Diffusion coefficient of a lattice gas whose particles have two internal states

Each site of an infinite chain is empty (0) or holds one particle, in state X or Y. Strings of adjacent sites change at these rates, which add where two rules make the same change:
X0 ⇌ 0X: 2 both ways
Y0 ⇌ 0Y: 1 both ways
XY ⇌ YX: 1 both ways
X0 ⇌ Y0: 2 forward, 1 back
0X ⇌ 0Y: 2 forward, 1 back
In equilibrium the sites are independent, and 0, X, Y have probabilities 1/4, 1/4, 1/2. Particles are conserved, so there is no gap: if nothing else is conserved, hydrodynamics predicts that a wave of small wave number k relaxes at the rate Dk². Bound the Green–Kubo coefficient D.

Bounds are rounded outwards (lower ones down, upper ones up). Percentages come from the printed bounds, and the one after “at least” is rounded down.

The density is 3/4, and the particle number's variance per site is χ = 3/16. By the Varadhan–Spohn formula, Dχ is the infimum of ΣPc(d + δG)². The sum is over the forward moves, of probability P, rate c and particle displacement d, and δG is the change in any weighted count G of local patterns. G = 0 gives Dχ ≤ (1/16)(2) + (1/8) = 1/4, so D ≤ 4/3.

Upper bounds. Let N count a pattern, with * for any site. Scaling one count optimally removes b²/A, where b = ΣPc·d·δG and A = ΣPc·δG². For G = N(XY) − N(YX), the flux Pc splits by (d, δG), apart from (0, 0), as (0, −2): 1/128, (0, −1): 9/64, (0, 1): 3/32, (1, −2): 1/128, (1, −1): 3/64, (1, 0): 13/128, (1, 1): 1/16, (1, 2): 1/32. The distinct gains from a pattern of up to 3 sites that contains no 0, alone or less its mirror image:
G | b | A | D ≤
N(XY) | 1/32 | 1/4 | 1.313
N(XXY) | 1/128 | 41/512 | 1.330
N(XYY) | 1/64 | 17/128 | 1.324
N(XY) − N(YX) | 1/16 | 17/32 | 1.295
N(XXY) − N(YXX) | 1/64 | 59/512 | 1.323
N(XYY) − N(YYX) | 1/32 | 31/128 | 1.312
Together, N(XY) − N(YX) and N(X*Y) − N(Y*X) have A = [[17,−5], [−5,13]]/32 and b = (1/16, 0). The weights −A⁻¹b = (−13/98, −5/98) remove b·A⁻¹b, and give D ≤ 1.290.

Lower bounds. Take other reversible rates a, of either sign, on the same moves, such that forward minus backward rates in a window equal h(window less its last site) − h(window less its first). Then ΣPa·δG = 0 for every G, and Cauchy–Schwarz gives Dχ ≥ (ΣPad)²/Σ(Pa²/c).
With each rule padded to 2 sites, take a = 12 for X0→0X (c = 2), 8 for Y0→0Y (c = 1), 1 for XY→YX (c = 1), −2 for X0→Y0 (c = 2), 2 for 0X→0Y (c = 2). Here c counts only the rules as padded. Then h = 10[X] + 9[Y], where brackets test a pattern. So Dχ ≥ (7/4)²/(103/8), and D ≥ 392/309.

Optimizing over all patterns, or all such rates, within a window:
sites | independent choices of a | D ≥ | D ≤ | seconds
2 | 3 | 1.269 | 1.295 | <0.01
3 | 5 | 1.269 | 1.2890 | 0.01
4 | 17 | 1.2802 | 1.2875 | 0.07
5 | 43 | 1.2808 | 1.2869 | 0.8
6 | 135 | 1.2835 | – | 0.9

So 1.2835 ≤ D ≤ 1.2869, a width of 0.26% of the upper bound. The uncorrelated estimate G = 0 is too high by at least 3.6%. With the same rates at other densities (a on 5 sites, G on 4):
density | bound from G = 0 | D ≥ | D ≤
1/4 | 1.334 | 1.316 | 1.319
1/2 | 1.334 | 1.298 | 1.303
9/10 | 1.334 | 1.270 | 1.278
27/28 | 1.334 | 1.265 | 1.274